The mixture A₂B₂C in a three-dimensional trap, with Gaussian forces

Two bosons A of mass 3, two bosons B of mass 3 and one particle C of mass 4 move in ℝ³, each with p²/2m + ½mx² (ħ = ω = 1). A pair at distance r has V = exp(−r²) for AA, V = 2 exp(−r²) for AB, V = 2 exp(−r²) for AC, V = −exp(−r²) for BB and V = −exp(−r²) for BC. E is the ground-state energy.

Bounds, including those on the pairs' levels, are rounded outwards (lower ones down, upper ones up). The gap and percentages come from the printed numbers.

The total mass is 6 + 6 + 4 = 16. Post's identity makes H − 3/2 a sum of pair terms ½wp² + ½kr² + V, with k = mm′/16 and w = (m + m′)²/(16mm′). Bazley's projection certifies their levels.
pair | number | k | w | √(wk) | first order | level ≥
AA | 1 | 9/16 | 1/4 | 0.3750 | 0.5625 + 0.4648 | 0.9461
AB | 4 | 9/16 | 1/4 | 0.3750 | 0.5625 + 0.9295 | 1.1841
AC | 2 | 3/4 | 49/192 | 0.4375 | 0.6563 + 1.0039 | 1.3830
BB | 1 | 9/16 | 1/4 | 0.3750 | 0.5625 − 0.4648 | 0.0299
BC | 2 | 3/4 | 49/192 | 0.4375 | 0.6563 − 0.5019 | 0.0977
So E ≥ 1.5 + 0.9461 + 4 × 1.1841 + 2 × 1.3830 + 0.0299 + 2 × 0.0977 = 10.1738.

The internal kinetic energy of A₂ and B₂ can be reshared, since any normalized mix of pᵢ − P/N, pⱼ − P′/N′ and two species' relative momentum is conjugate to r, with P and P′ their total momenta. A share s from N bosons of total mass M gives like pairs w = 4s/M, and n unlike pairs √w = Σ√(s(N − 1)²/Mn) + √((M + M′)²/16MM′n). A gives 0.43 (was 3/8) to AA, 0.35 (was 3/8) to AB and 0.22 (was 1/4) to AC; B gives 0.09 (was 3/8) to AB, 0.56 (was 3/8) to BB and 0.35 (was 1/4) to BC (0.48 s to optimize).
pair | w, rounded down | √(wk) | first order | level ≥
AA | 0.43 × 2/3 ≥ 0.28666 | 0.40155 | 0.6023 + 0.4457 | 0.9728
AB | [√(0.35 × 1/24) + √(0.09 × 1/24) + √(1/16)]² ≥ 0.18662 | 0.3240 | 0.4860 + 1.0109 | 1.1372
AC | [√(0.22 × 1/12) + √(25/192)]² ≥ 0.24625 | 0.42975 | 0.6446 + 1.0138 | 1.3761
BB | 0.56 × 2/3 ≥ 0.37333 | 0.45826 | 0.6874 − 0.4091 | 0.2191
BC | [√(0.35 × 1/12) + √(25/192)]² ≥ 0.28262 | 0.4604 | 0.6906 − 0.4878 | 0.1476
Now E ≥ 1.5 + 0.9728 + 4 × 1.1372 + 2 × 1.3761 + 0.2191 + 2 × 0.1476 = 10.2881.

From above take exp(−½Σar²), with a = 0.46 for AA, 0.19 for AB, 0.31 for AC, 0.94 for BB and 1.2 for BC. A pair has ⟨r²⟩ = (3/2)R and ⟨exp(−r²)⟩ = (1 + R)^(−3/2), where R is its resistance in a network of conductances a. Modes within A have stiffness 2 × 0.46 + 2 × 0.19 + 1 × 0.31 = 1.61 and within B have stiffness 2 × 0.19 + 2 × 0.94 + 1 × 1.2 = 3.46. Energies are rounded up.
pair | R | (3/4)a(1/m + 1/m′) | (3/4)kR | ⟨V⟩ | all such pairs
AA | 2/1.61 ≈ 1.2422 | 0.2300 | 0.5241 | 0.2979 | 1.0520
AB | (1/2)/1.61 + (1/2)/3.46 + 1/1.2527 ≈ 1.2533 | 0.0950 | 0.5288 | 0.5913 | 4.8604
AC | (1/2)/1.61 + 1/1.1972 ≈ 1.1458 | 0.1357 | 0.6446 | 0.6363 | 2.8332
BB | 2/3.46 ≈ 0.5780 | 0.4700 | 0.2439 | −0.5044 | 0.2095
BC | (1/2)/3.46 + 1/2.741 ≈ 0.5093 | 0.5250 | 0.2865 | −0.5393 | 0.5444
With the centre of mass, E ≤ 10.9995.

So 10.2881 ≤ E ≤ 10.9995. The gap 0.7114 is 13% of the trial state's Σ|⟨V⟩| = 5.52, and resharing closed 14% of Post's. Gaussians of the unrounded widths overshoot the reshared levels by totals of 0.0223 for AA, 0.3783 for AB, 0.1320 for AC, 0.0048 for BB and 0.0316 for BC, leaving 0.1424 for the trial state's extra kinetic energy and rounding. Repulsion wins, as E is above the free 7.5.

Changing only AB gives:
V for AB | A's share to AB | Post | reshared | upper
−2 exp(−r²) | 0.897 | 3.027 | 3.372 | 4.099
exp(−r²) | 0.36 | 9.221 | 9.326 | 9.713
4 exp(−r²) | 0.43 | 11.201 | 11.292 | 13.015